One electron on the bare nuclei of C₃H₄O₃ (SMILES CC(=O)OC=O)

The 10 nuclei of C₃H₄O₃ are fixed by this idealized Z-matrix, in bohr and degrees:
C1
C2 C1 2.85
O3 C2 2.3 C1 123
O4 C2 2.55 C1 109 O3 180
C5 O4 2.55 C2 117 C1 180
O6 C5 2.3 O4 130 C2 0
H7 C1 2.05 C2 110 O3 120
H8 C1 2.05 C2 109 O3 0
H9 C1 2.05 C2 110 O3 −120
H10 C5 2.1 O4 107 C2 180
One nonrelativistic electron in ℝ³ has H = −½Δ − Σ Zᵢ/rᵢ in atomic units. We enclose the deepest levels of this ion, C₃H₄O₃⁴⁵⁺.

Bounds are rounded outwards (lower ones down, upper ones up). Percentages come from the printed numbers.

Near a nucleus Z, the other 9 attract by Φ + U₁ + U₂ + …, where the multipole Uₗ has the angular mean square (Mₗrˡ)²/(2l+1), so M₁ is the field. Its 1s level should be near e = −Z²/2 − Φ. Distances are shown rounded, but all sums use them unrounded.
C1: Φ = 6/2.85 + 8/4.53 + 8/4.40 + 6/6.79 + 8/8.01 + 3×1/2.05 + 1/8.13 ≈ 9.157, so e ≈ −27.157. The fields, 0.74 from C2, 0.41 from O4, 0.39 from O3, 0.24 from H7 and 5 more, combine to M₁ = 1.46; M₂ = 0.294 and M₃ = 0.210.
C2: Φ = 6/2.85 + 8/2.3 + 8/2.55 + 6/4.35 + 8/5.21 + 2×1/4.04 + 1/4.02 + 1/6.08 ≈ 12.544, so e ≈ −30.544. The fields, 1.5 from O3, 1.2 from O4, 0.74 from C1, 0.32 from C5 and 5 more, combine to M₁ = 0.891; M₂ = 0.841 and M₃ = 0.446.
O3: Φ = 6/4.53 + 6/2.3 + 8/4.36 + 6/5.14 + 8/4.95 + 2×1/5.85 + 1/4.77 + 1/7.19 ≈ 9.240, so e ≈ −41.240. The fields, 1.1 from C2, 0.42 from O4, 0.33 from O6, 0.29 from C1 and 5 more, combine to M₁ = 2.07; M₂ = 0.584 and M₃ = 0.223.
O4: Φ = 6/4.40 + 2×6/2.55 + 8/4.36 + 8/4.40 + 2×1/4.91 + 1/6.15 + 1/3.75 ≈ 10.561, so e ≈ −42.561. The fields, 0.92 from C2, 0.92 from C5, 0.42 from O3, 0.41 from O6 and 5 more, combine to M₁ = 1.63; M₂ = 0.599 and M₃ = 0.252.
C5: Φ = 6/6.79 + 6/4.35 + 8/5.14 + 8/2.55 + 8/2.3 + 2×1/7.33 + 1/8.33 + 1/2.1 ≈ 11.303, so e ≈ −29.303. The fields, 1.5 from O6, 1.2 from O4, 0.32 from C2, 0.30 from O3 and 5 more, combine to M₁ = 1.62; M₂ = 0.849 and M₃ = 0.417.
O6: Φ = 6/8.01 + 6/5.21 + 8/4.95 + 8/4.40 + 6/2.3 + 2×1/8.78 + 1/9.15 + 1/3.87 ≈ 8.541, so e ≈ −40.541. The fields, 1.1 from C5, 0.41 from O4, 0.33 from O3, 0.22 from C2 and 5 more, combine to M₁ = 1.97; M₂ = 0.564 and M₃ = 0.221.

Cutting space into disjoint balls and their exterior, with Neumann conditions, lowers every level. For a nucleus alone in a ball of radius d, the slopes of hydrogen's regular s and p solutions at Zd give floors, in units of Z²: O (d = 0.7) has its first two levels above −0.503×64 and −0.181×64; C (d = 0.8) has its first two levels above −0.509×36 and −0.193×36; H (d = 0.6) has no level under −2.557. In O4's ball the others attract by at most Σ Z/(distance − 0.7) ≈ 6/3.70 + 2×6/1.85 + 8/3.66 + 8/3.70 + 2×1/4.21 + 1/5.45 + 1/3.05, which rounds up to 13.5. The exterior's potential is harmonic, so it is lowest on some ball's surface. For each ball, here are that attraction, the floors under its first two levels, and the floor under the potential on its surface.
ball | others | first | second | surface
C1 | 12.0 | −30.4 | −19.0 | −19.5
C2 | 17.5 | −35.9 | −24.5 | −25.0
O3 | 11.6 | −43.8 | −23.2 | −23.1
O4 | 13.5 | −45.7 | −25.1 | −25.0
C5 | 15.7 | −34.1 | −22.7 | −23.2
O6 | 10.7 | −42.9 | −22.3 | −22.2
H10 (the worst H) | 12.5 | −15.1 | – | −14.2
So at most 6 levels lie under ρ = −25.1, set by O4's second level, and the ground energy is at least −45.7, against −1058 for the united atom.

With that count, Temple's lower bound lies about σ²/(−25.1 − e) under the energy of a trial function with variance σ². A plain 1s has σ² ≈ M₁²/Z² + 9M₂²/2Z⁴ + 45M₃²/Z⁶. The factor 1 + Σ Uₗ(1/(lZ²) + r/((l+1)Z)), over l ≤ L, cancels those multipoles and gains about 9M₁²/4Z⁴ + 15M₂²/2Z⁶ + 525M₃²/8Z⁸.
C1: σ² ≈ 1.46²/36 + 0.294²/288 + 0.210²/1037 ≈ 0.060, and with every remainder bounded it is at most 0.060, costing 0.060/2.06 = 0.029. Polarizing gains 0.0037 + 1.4×10⁻⁵ + 1.7×10⁻⁶, and leaves σ² ≤ 0.00075, 0.00020, 0.00015 for L = 1, 2, 3.
C2: σ² ≈ 0.891²/36 + 0.841²/288 + 0.446²/1037 ≈ 0.025, and with every remainder bounded it is at most 0.026, costing 0.026/5.44 = 0.0048. Polarizing gains 0.0014 + 0.00011 + 7.8×10⁻⁶, and leaves σ² ≤ 0.0029, 0.00031, 5.8×10⁻⁵ for L = 1, 2, 3.
O3: σ² ≈ 2.07²/64 + 0.584²/910 + 0.223²/5825 ≈ 0.067, and with every remainder bounded it is at most 0.068, costing 0.068/16.1 = 0.0042. Polarizing gains 0.0024 + 9.8×10⁻⁶ + 1.9×10⁻⁷, and leaves σ² ≤ 0.00059, 5.7×10⁻⁵, 4.5×10⁻⁵ for L = 1, 2, 3.
O4: σ² ≈ 1.63²/64 + 0.599²/910 + 0.252²/5825 ≈ 0.042, and with every remainder bounded it is at most 0.042, costing 0.042/17.5 = 0.0024. Polarizing gains 0.0015 + 1.0×10⁻⁵ + 2.5×10⁻⁷, and leaves σ² ≤ 0.00043, 3.1×10⁻⁵, 1.7×10⁻⁵ for L = 1, 2, 3.
C5: σ² ≈ 1.62²/36 + 0.849²/288 + 0.417²/1037 ≈ 0.076, and with every remainder bounded it is at most 0.077, costing 0.077/4.20 = 0.018. Polarizing gains 0.0046 + 0.00012 + 6.8×10⁻⁶, and leaves σ² ≤ 0.0031, 0.00050, 0.00024 for L = 1, 2, 3.
O6: σ² ≈ 1.97²/64 + 0.564²/910 + 0.221²/5825 ≈ 0.061, and with every remainder bounded it is at most 0.062, costing 0.062/15.4 = 0.0040. Polarizing gains 0.0021 + 9.1×10⁻⁶ + 1.9×10⁻⁷, and leaves σ² ≤ 0.00053, 4.9×10⁻⁵, 3.7×10⁻⁵ for L = 1, 2, 3.

Lehmann's method treats the 6 functions together: if (H−λ)(H−ρ) is negative on the span of m of them, m levels lie between λ and ρ. Terms between sites are bounded by Cauchy–Schwarz. This and Ritz's upper bounds take 0.7 s of interval arithmetic. The table has each level's enclosure without polarization, its widths before rounding as L grows, and the best enclosure.
level | near | L=0 | widths at L=1, 2, 3 | best | width/Φ
1 | O4 | [−42.5633, −42.5607] | 2×10⁻⁵, 2×10⁻⁶, 8×10⁻⁷ | [−42.5622637, −42.5622628] | 9×10⁻⁶%
2 | O3 | [−41.2445, −41.2402] | 4×10⁻⁵, 3×10⁻⁶, 2×10⁻⁶ | [−41.242622, −41.242619] | 3×10⁻⁵%
3 | O6 | [−40.5449, −40.5409] | 3×10⁻⁵, 3×10⁻⁶, 2×10⁻⁶ | [−40.543062, −40.543059] | 4×10⁻⁵%
4 | C2 | [−30.5489, −30.5442] | 0.0005, 6×10⁻⁵, 1×10⁻⁵ | [−30.54573, −30.54570] | 0.0002%
5 | C5 | [−29.321, −29.302] | 0.0007, 0.0001, 5×10⁻⁵ | [−29.30741, −29.30735] | 0.0005%
6 | C1 | [−27.186, −27.156] | 0.0004, 9×10⁻⁵, 6×10⁻⁵ | [−27.16040, −27.16033] | 0.0008%

The O levels spread over at least 2.01, from O4 up to O6. The C levels spread over at least 3.38, from C2 up to C1. To more digits C5's e is in [−29.3026823, −29.3026822], so level 5 lies between 0.00466 and 0.00473 below it. The balls' −45.7 was 7.4% too low.